A particle in a dodecomino

· A B ·
C D E ·
F G H I
J K L ·

A to L are unit squares. Bound the lowest eigenvalue λ of the continuum −∇² in the lettered region, with ψ = 0 on its walls. Where is the coarse lower bound's slack?

Bounds are rounded outwards (lower ones down, upper ones up). Gaps come from the printed bounds.

Enlarging the region lowers λ, so the enclosing 4×4 box gives λ ≥ π²(1/16 + 1/16) ≥ 1.233. Rounding it into a disc of the same area 12 also lowers it (Faber–Krahn), so λ ≥ 2.4048²π/12 ≥ 1.514. Along a wall-to-wall chord of length ℓ, the kinetic energy is at least π²/ℓ² per unit probability. Summed over the axis-parallel chords through a point, 1/ℓ² is 1/16 + 1/16 = 1/8 in G and H; 1/16 + 1/9 = 25/144 in D, E, F, K and L; 1/9 + 1/9 = 2/9 in C and J; 1/16 + 1/4 = 5/16 in A and B; 1/16 + 1 = 17/16 in I. So λ ≥ π²/8 ≥ 1.233.

The inscribed 3×3 rectangle CDEFGHJKL gives λ ≤ 2π²/9 ≤ 2.194. A better trial state mixes the normalized ground states of two rectangles, each extended by zero: u₁ on CDEFGHJKL (3×3, level 2.194) and u₂ on ABDEGHKL (2×4, level 3.085). Where they overlap, (∫uᵢuⱼ, ∫∇uᵢ·∇uⱼ) is (0.722, 1.24) for u₁u₂. These are rounded to the safe side, and ψ = 10u₁ + 3u₂ has ∫ψ² ≥ 152.32 and ∫|∇ψ|² ≤ 321.565, so λ ≤ 2.112.

Hersch's method gives each shared edge its own number p, and adds p∫ψ² over that edge to the energy on one side and −p∫ψ² on the other, which changes nothing in total. Each square then separates into intervals with these Robin coefficients at their ends (∞ at walls), and λ is at least the lowest square's level. The table gives each interval's two coefficients and its ground state, with rounded constants and coordinates measured within the square, and adds up the exact levels, each rounded down.

square | x ends: ground state | y ends: ground state | level ≥
A | (∞, 0.45): sin(1.81x) | (−1.45, ∞): sinh(1.22(1−y)) | 3.290 − 1.478 = 1.812
B | (−0.45, ∞): sin(1.22(1−x)) | (−0.89, ∞): sin(0.568(1−y)) | 1.479 + 0.322 = 1.801
C | (∞, −1.03): sinh(0.301x) | (−0.26, ∞): sin(1.39(1−y)) | −0.091 + 1.918 = 1.827
D | (1.03, 0.37): cos(1.09x − 0.76) | (−0.23, 1.45): sin(0.789(1−y) + 0.50) | 1.181 + 0.622 = 1.803
E | (−0.37, ∞): sin(1.29(1−x)) | (−0.39, 0.89): sin(0.362(1−y) + 0.39) | 1.668 + 0.130 = 1.798
F | (∞, −0.66): sin(0.976x) | (0.71, 0.26): cos(0.927y − 0.65) | 0.953 + 0.859 = 1.812
G | (0.66, 0.42): cos(0.990x − 0.59) | (0.7, 0.23): cos(0.906y − 0.66) | 0.979 + 0.821 = 1.800
H | (−0.42, 2.86): sin(0.818(1−x) + 0.28) | (0.93, 0.39): cos(1.07y − 0.72) | 0.668 + 1.138 = 1.806
I | (−2.86, ∞): sinh(2.84(1−x)) | (∞, ∞): sin(πy) | −8.069 + 9.869 = 1.800
J | (∞, −0.65): sin(0.990x) | (∞, −0.71): sin(0.906y) | 0.979 + 0.821 = 1.800
K | (0.65, 0.4): cos(0.976x − 0.59) | (∞, −0.7): sin(0.921y) | 0.953 + 0.847 = 1.800
L | (−0.4, ∞): sin(1.26(1−x)) | (∞, −0.93): sin(0.455y) | 1.598 + 0.207 = 1.805

Hence λ ≥ 1.798, set by E. Subdividing tightens this. Each row below uses the optimal p on its grid for the lower bound, and Rayleigh–Ritz with piecewise biquadratic functions for the upper one. Graded parts grow as 1:3:5:… from both ends.

parts per side | numbers p | functions | lower | upper | gap/upper | time
1 | 16 | 33 | 1.804 | 1.894 | 4.8% | 10 ms
2 equal | 80 | 161 | 1.829 | 1.883 | 2.9% | 30 ms
4 equal | 352 | 705 | 1.852 | 1.878 | 1.4% | 40 ms
8 equal | 1472 | 2945 | 1.864 | 1.876 | 0.64% | 0.2 s
8 graded | 1472 | 2945 | 1.8693 | 1.8749 | 0.30% | 0.1 s
16 graded | 6016 | 12033 | 1.8731 | 1.8747 | 0.085% | 0.9 s

The certificate's 1.798 closes 79% of the gap between Faber–Krahn's 1.514 and the upper bound 1.8747.

With undivided squares, the best p makes all 12 levels equal, and their Lagrange multipliers act as probabilities. On the best trial state the 12 inequalities have a total slack of 1.8747 − 1.804 ≈ 0.071. The shares, uncertified, are:

square | multiplier | trial probability | slack
G | 28.9% | 30.5% | 0.6%
D | 19.5% | 18.6% | 40.8%
H | 13.9% | 13.4% | 35.9%
F | 8.3% | 8.6% | 0.7%
E | 8.7% | 8.4% | 3.3%
K | 7.6% | 8.1% | 0.2%
C | 3.9% | 3.7% | 5.9%
L | 3.0% | 3.1% | 2.6%
J | 2.2% | 2.4% | <0.1%
A | 2.1% | 1.7% | 6.0%
B | 1.5% | 1.2% | 0.5%
I | 0.4% | 0.3% | 3.5%